A moment bootstrap for the attractive Hubbard model on the chain at n = 1/3

Spin-½ electrons move on an infinite one-dimensional lattice. The bonds are j–(j+1). Each site has two bonds.

  H = −Σ_bonds t T_ij + Σ_sites U d_i,

with T_ij = Σ_σ (c†_iσ c_jσ + h.c.), n_i = n_i↑ + n_i↓ and d_i = n_i↑ n_i↓. Here t = 1 and U = −1. There are n = 1/3 electrons per site, and e is the ground-state energy per site. Which families of operators raise the lower bound on e most?

Bounds on e are rounded outwards (lower ones down, upper ones up). Gaps and percentages come from the rounded bounds.

For any operators O_a, the matrix ⟨O_a† O_b⟩ is positive semidefinite. The expectation values (moments) of a ground state averaged over the symmetries of H obey this. So the least energy of all symmetric moments that do, and that have the given density, is a lower bound, which a sum of squares certifies. The equation of motion
  [c_1↑, H] = −[c_0↑ + c_2↑] − n_1↓ c_1↑
suggests which O to try.

Positive density matrices on single bonds, kept throughout, give e ≥ −0.75519. At that optimum the amplitudes g = ⟨c†_i↑ c_j↑⟩ around a site have Σg² = 2 × 0.1654² ≈ 0.055, within Pauli's limit ⟨n↑⟩(1 − ⟨n↑⟩) = 0.167 × 0.833 ≈ 0.139. Operators are taken from windows: those of radius 0 to 8, counted in bonds, around the sites 0 1 hold 2, 4, 6, 8, …, 16 and 18 sites. Taking as O every c_i and c†_i in the largest window gives −0.74659. That optimum has Σg² = 2 × 0.160² ≈ 0.051. The site is empty, spin up, spin down or doubly occupied with probabilities 0.773, 0.060, 0.060 and 0.107, for which Cauchy–Schwarz allows 0.060(√0.773 + √0.107)² ≈ 0.087. Adding b_iσ = (2n_i,−σ − 1)c_iσ gives −0.69125. With windows of radius 0, 1, 2, 3, 5 and 8 this bound is −0.75519, −0.74019, −0.70860, −0.69594, −0.69276 and −0.69125.

Upper bounds come from trial states. Uncorrelated sites, filled at random so as to minimize just the on-site terms, have energy −1/6. A BCS state (on-site pair amplitudes up to 0.09) gives e ≤ −0.66548. Matrix-product states of bond dimension 16, 40 and 100 give e ≤ −0.67205, −0.67299 and −0.67309. A gap is the distance from a lower bound to −0.67309, relative to the energy −1/6 + 0.67309 ≈ 0.50642 gained over the uncorrelated sites.

Each round now tries every remaining family and keeps the best. One-site operators fill the window of radius 7, and the others that of radius 6, which has 13 bonds. Here a pair i, j is a bond; l is two bonds from i; ñ_i = n_i − 1; S is the spin. Adjoints and all spin components are included. The 4-site ρ is the density matrix of the sites 0 1 2 3. A ground state also has ⟨[H, O]⟩ = 0, which is tried for number-conserving O of low degree whose equation needs no new moments. Each entry is the rise of the rounded lower bound, in percent of the distance 0.01816 from −0.69125 to the upper bound, and 0 stands for anything under 0.05.
family | new moments at first | round 1 | round 2 | round 3 | round 4 | round 5 | round 6
{n_i, n_i², S_i, c†_i c_j} | 142 | 16.8 | 0.2 | 0.1 | 0.1 | 0.1 | 0
{c_i c_i, c_i c_j} | 51 | 0 | 0 | 0 | 0 | 0.4 | 0
ñ_i c_j | 93 | 46.6 | 4.9 | 2.8 | kept | kept | kept
S_i c_j | 126 | 55.6 | kept | kept | kept | kept | kept
c†_i c_j c_j | 93 | 15.6 | 2.5 | 2.0 | 3.6 | kept | kept
S_i S_j | 35 | 0 | 0 | 0 | 0 | 0 | 0
ñ_i ñ_j | 13 | 0 | 0 | 0 | 0 | 0 | 0
{c†_i b_j, b†_i b_j} | 275 | 1.8 | 0 | 0 | 0 | 0 | 0
ñ_i b_j | 93 | 40.1 | 0.9 | 1.3 | 0.7 | 0.4 | 0.3
ñ_i c_l | 90 | 20.4 | 5.6 | 1.3 | 2.9 | 2.8 | 1.2
S_i c_l | 120 | 24.0 | 6.8 | kept | kept | kept | kept
S_i S_l | 34 | 0 | 0 | 0 | 0 | 0 | 0
4-site ρ | 456 | 25.8 | 3.9 | 2.3 | 2.0 | 3.9 | kept
⟨[H, O]⟩ = 0 | 0 | no equations | no equations | no equations | no equations | 0.1 | 0.3
Once ñ_i c_j is in, the gain from ñ_i c_l grows from 1.3% to 2.9%. Most of what ñ_i c_j offered in round 1 is also supplied by S_i c_j. Most of what ñ_i b_j offered in round 1 is also supplied by S_i c_j.

In the ladder each row adds to those above it. The last columns are some uncertified means at one optimum. Sums and limits use their unrounded values.
added | moments | largest matrix | seconds for this solve alone | lower bound | gap | d_i | T_ij | S_i·S_j | Σg² | its Cauchy–Schwarz limit
bonds only | 10 | 4 | <0.1 | −0.75519 | 16% | 0.094 | 0.662 | −0.110 | 0.055 | 0.101
c_i | 26 | 18 | <0.1 | −0.74659 | 15% | 0.107 | 0.640 | −0.090 | 0.051 | 0.087
b_i | 58 | 36 | <0.1 | −0.69125 | 3.6% | 0.070 | 0.621 | −0.070 | 0.048 | 0.122
S_i c_j | 184 | 62 | 0.2 | −0.68115 | 1.6% | 0.056 | 0.625 | −0.049 | 0.049 | 0.131
S_i c_l | 383 | 86 | 0.6 | −0.67991 | 1.3% | 0.054 | 0.626 | −0.046 | 0.049 | 0.132
ñ_i c_j | 561 | 112 | 1 | −0.67940 | 1.2% | 0.053 | 0.626 | −0.046 | 0.049 | 0.132
c†_i c_j c_j | 783 | 138 | 2 | −0.67874 | 1.1% | 0.052 | 0.627 | −0.045 | 0.049 | 0.133
4-site ρ | 1164 | 138 | 4 | −0.67804 | 0.98% | 0.051 | 0.627 | −0.045 | 0.049 | 0.133
ñ_i c_l | 1399 | 162 | 6 | −0.67783 | 0.94% | 0.050 | 0.628 | −0.044 | 0.049 | 0.134
A spin with two neighbours has Σ_j S_i·S_j ≥ −1. In the row 'c_i', a site holds a spin with probability 0.120, which allows −0.120, yet the sum is −0.180. The later rows respect this to 0.01.

From the bound −0.67783 after round 6, leaving out c_i costs 0.00097; c†_i c_j c_j costs 0.00076; S_i c_j costs 0.00055; b_i costs 0.00048; 4-site ρ costs 0.00041; S_i c_l costs 0.00039; ñ_i c_j costs 0.00028; ñ_i c_l costs 0.00021.

The gap 0.00474 of the best bound splits among the terms of H by the difference of their uncertified means:
term | coefficient per site | mean in the bound | in the best trial state | part of the gap
d_i | −1 | 0.05019 | 0.04765 | 0.0025
T_ij | −1 | 0.62763 | 0.62545 | 0.0022

Result: −0.67783 ≤ e ≤ −0.67309, a gap of 0.94%. The best mean-field energy found, −0.66548, is too high by 0.00761 to 0.01235.